Moment hierarchy for the spin-1/2 Heisenberg model on a 1/3-depleted square lattice, J = (1, 1, 0.2)

Spins 1/2 sit on an infinite square lattice with 1/3 of its sites removed. Its 2D cell has four sites (A1, A2, B1, B2), and A2(−1,0) is A2 shifted by (−1,0) cells. Each cell's five bonds form three symmetry classes:
class 1, J₁ = 1: A1–A2, A1–A2(−1,0) (making chains)
class 2, J₂ = 1: A1–B1, A2–B2(0,−1) (making dimers)
class 3, J₃ = 0.2: B1–B2 (making dimers)
H = Σ J Sᵢ·Sⱼ counts each bond once, with ħ = 1. Bound the ground-state energy per site, e.

Bounds and proved ranges are rounded outwards (lower ends down, upper ends up), and a tiny safety margin can shift even round values. Gaps and percentages come from the printed numbers.

Let c₁, c₂, c₃ be the means of ⟨S·S⟩ over each class. Then e = 0.5 c₁ + 0.5 c₂ + 0.05 c₃. Squares give a first bound. Their four-spin terms cancel by S×S = iS, and an unbonded pair is given its extreme S·S.
Let S be A1's spin, and L₁ the sum over A2, A2(−1,0) and L₂ the spin of B1. For U = −1.8 S − 0.2 L₁ − 0.5 L₂ + iS×(0.5 L₁ + L₂) and V = 0.9 + S·(0.5 L₁ + L₂),
  0 ≤ U†·U + V² = 3.24 + 2.97 S·L₁ + 5.2 S·L₂ + 0.2275 L₁² + 0.95 L₁·L₂ + L₂².
On average S·L₁ = 2c₁, S·L₂ = c₂, L₁² ≤ 2, L₁·L₂ ≤ 0.5 and L₂² = 0.75, so 5.94 c₁ + 5.2 c₂ ≥ −4.92.
Let S be B1's spin, and L₂ the spin of A1 and L₃ the spin of B2. For U = −1.7 S − 0.5 L₂ − 0.3 L₃ + iS×(L₂ + 0.7 L₃) and V = 0.9 + S·(L₂ + 0.7 L₃),
  0 ≤ U†·U + V² = 2.9775 + 4.9 S·L₂ + 3.75 S·L₃ + L₂² + 1.35 L₂·L₃ + 0.4575 L₃².
On average S·L₂ = c₂, S·L₃ = c₃, L₂² = 0.75, L₂·L₃ ≤ 0.25 and L₃² = 0.75, so 4.9 c₂ + 3.75 c₃ ≥ −4.408125.
Multiplying by 0.08418 and 0.01271 and adding gives e ≥ −0.4702 + R, with the remainder R = −0.00003 c₁ − 0.00002 c₂ + 0.00234 c₃ (rounded away from zero). Since c₁ ≤ 1/4, c₂ ≤ 1/4 and c₃ ≥ −3/4, R ≥ −0.00177. So e ≥ −0.4720.

Any state bounds e from above. These repeat a unit along the given cell vectors, perhaps with commuting or disjoint gates on top, so that interval arithmetic can evaluate them on the infinite lattice.
optimized unit | repeated by | e ≤
four unentangled spins | (1,0) (0,1) | −0.2625 + 10⁻⁶
four spins with 5 commuting gates exp(−iθSᶻSᶻ), one a bond, in local axes | (1,0) (0,1) | −0.3973
one 16-site cluster | (3,1) (1,−1) | −0.4232
one 16-site cluster joined by one 4-site gate | (3,1) (1,−1) | −0.4289

The matrix ⟨P†Q⟩ over any list of operators is positive semidefinite in every state. A ground state averaged over symmetries keeps its energy, so entries can be equated under translations and 4 point operations, and many vanish or coincide by spin symmetries and time reversal. Optimizing over the remaining entries, or moments, is a semidefinite program, whose dual certificate is verified in interval arithmetic. Lists are centred on A1 and B1, with 1 included, and reach is the sum of an operator's sites' distances from the centre, in bonds. For example, with A1, A2, B1 as sites 0 to 2, the matrix's real part, summed over components, includes
P \ Q | S₀ | S₁ | S₂ | iS₀×S₁ | iS₀×S₂
S₀ | 3/4 | c₁ | c₂ | −c₁ | −c₂
S₁ | c₁ | 3/4 | ⟨S₁·S₂⟩ | c₁ | 0
S₂ | c₂ | ⟨S₁·S₂⟩ | 3/4 | 0 | c₂
iS₀×S₁ | −c₁ | c₁ | 0 | 3/8 − (1/2)c₁ | (1/2)⟨S₁·S₂⟩
iS₀×S₂ | −c₂ | 0 | c₂ | (1/2)⟨S₁·S₂⟩ | 3/8 − (1/2)c₂

rung | operators added (how many at each centre) | moments | e ≥ | relative gap to −0.4289 | uncertified c₁, c₂, c₃ | seconds
1 | Sᵢ to reach 1 (4+3) | 6 | −0.7876 | 84% | −0.75, −0.75, −0.75 | <0.1
2 | Sᵢ to reach 7 (71+67) | 175 | −0.7876 | 84% | −0.75, −0.75, −0.75 | 0.1
3 | Sᵢ·Sⱼ on bonds to reach 7 (25+21) | 241 | −0.5642 | 32% | −0.47, −0.60, −0.55 | 0.2
4 | Sᵢ×Sⱼ on bonds to reach 9 (41+35) | 459 | −0.4412 | 2.9% | −0.28, −0.57, −0.24 | 0.5
5 | rank-2 SᵢSⱼ on bonds to reach 7 (25+21) | 459 | −0.4412 | 2.9% | −0.28, −0.57, −0.24 | 0.5
6 | products of spins two steps apart to reach 4 (51+33) | 933 | −0.4388 | 2.3% | −0.27, −0.59, −0.20 | 1
7 | three-spin products to reach 3 (32+16) | 1381 | −0.4343 | 1.3% | −0.25, −0.60, −0.16 | 2
8 | Sᵢ to reach 8 (91+87); Sᵢ·Sⱼ on bonds to reach 15 (100+96); Sᵢ×Sⱼ on bonds to reach 15 (100+96); rank-2 SᵢSⱼ on bonds to reach 15 (100+96); products of spins two steps apart to reach 8 (153+132); three-spin products to reach 8 (76+56) | 4365 | −0.4334 | 1.0% | −0.25, −0.61, −0.13 | 45
Rank 2 is the symmetric traceless part of the tensor product, and pairs two steps apart get all three products. Three-spin products live on connected triples, as Sᵢ(Sⱼ·Sₖ) and Sᵢ·(Sⱼ×Sₖ). The levels of a two-arm star require c₁ + c₂ ≥ −1, but rungs 1, 2 and 3 have −1.50, −1.50 and −1.07. Rung 4 has −0.85.

Starting from rung 7's −0.4343, each group of operators is either dropped or extended by one shell, and the extensions' gains were used to choose rung 8:
operators | e ≥ if dropped | next reach (how many) | moments | e ≥ if extended
Sᵢ | −0.4368 | 8 (91+87) | 1572 | −0.4343
Sᵢ·Sⱼ on bonds | −0.4344 | 9 (41+35) | 1465 | −0.4343
Sᵢ×Sⱼ on bonds | −0.4379 | 11 (58+51) | 1570 | −0.4340
rank-2 SᵢSⱼ on bonds | −0.4343 | 9 (41+35) | 1465 | −0.4343
products of spins two steps apart | −0.4348 | 6 (87+72) | 1705 | −0.4341
three-spin products | −0.4388 | 5 (40+20) | 1480 | −0.4342
Dropping three-spin products costs most, 0.0045 or 83% of that rung's gap. Adding Sᵢ·Sⱼ on bonds gained 0.2234 at first, but only 0.0001 of that is lost by dropping them now.

Rung 8 raises the −0.4720 worked out above to −0.4334, with a separate certificate that isn't printed. So −0.4334 ≤ e ≤ −0.4289, which is 0.1664 to 0.1709 below the unentangled state's −0.2625. Quantum Monte Carlo on 864 sites at temperature 1/40 gives an uncertified −0.4313 ± 0.0001, 47% of the way from the lower bound to the upper. Minimizing and maximizing a mean under rung 7 and e ≤ −0.4289 bounds it too.
symmetry-averaged mean | rung 8, uncertified | best trial state | proved range
c₁ | −0.247 | −0.217 | −0.325 to −0.173
c₂ | −0.606 | −0.641 | −0.679 to −0.505
c₃ | −0.133 | 0.000 | −0.330 to 0.027
S·S on A1–B2(0,−1) (2 steps) | 0.177 | not run | 0.135 to 0.213
S·S on A1–B2 (2 steps) | 0.082 | not run | −0.033 to 0.182
S·S on A1–B1(1,0) (3 steps) | −0.099 | not run | −0.195 to −0.009
S·S on A1–B1(0,−1) (3 steps) | −0.058 | not run | not run
S·S on A1–B2(1,0) (4 steps) | 0.055 | not run | not run

At other values of J₃, rung 7 and a state with commuting gates, its repeating unit and angles chosen afresh for each row, give these bounds, beside the rung's uncertified means:
J₃ | e ≥ | e ≤ | relative gap | c₁ | c₂ | c₃ | S·S on A1–B2(0,−1)
−0.4 | −0.4383 | −0.4034 | 8.7% | −0.26 | −0.60 | 0.12 | 0.18
−0.2 | −0.4330 | −0.3964 | 9.2% | −0.24 | −0.62 | 0.09 | 0.18
0 | −0.4303 | −0.3902 | 10% | −0.23 | −0.63 | 0.00 | 0.17
0.4 | −0.4458 | −0.4073 | 9.5% | −0.29 | −0.54 | −0.29 | 0.19
0.6 | −0.4626 | −0.4209 | 9.9% | −0.32 | −0.49 | −0.38 | 0.19
1 | −0.5071 | −0.4602 | 10% | −0.36 | −0.40 | −0.50 | 0.17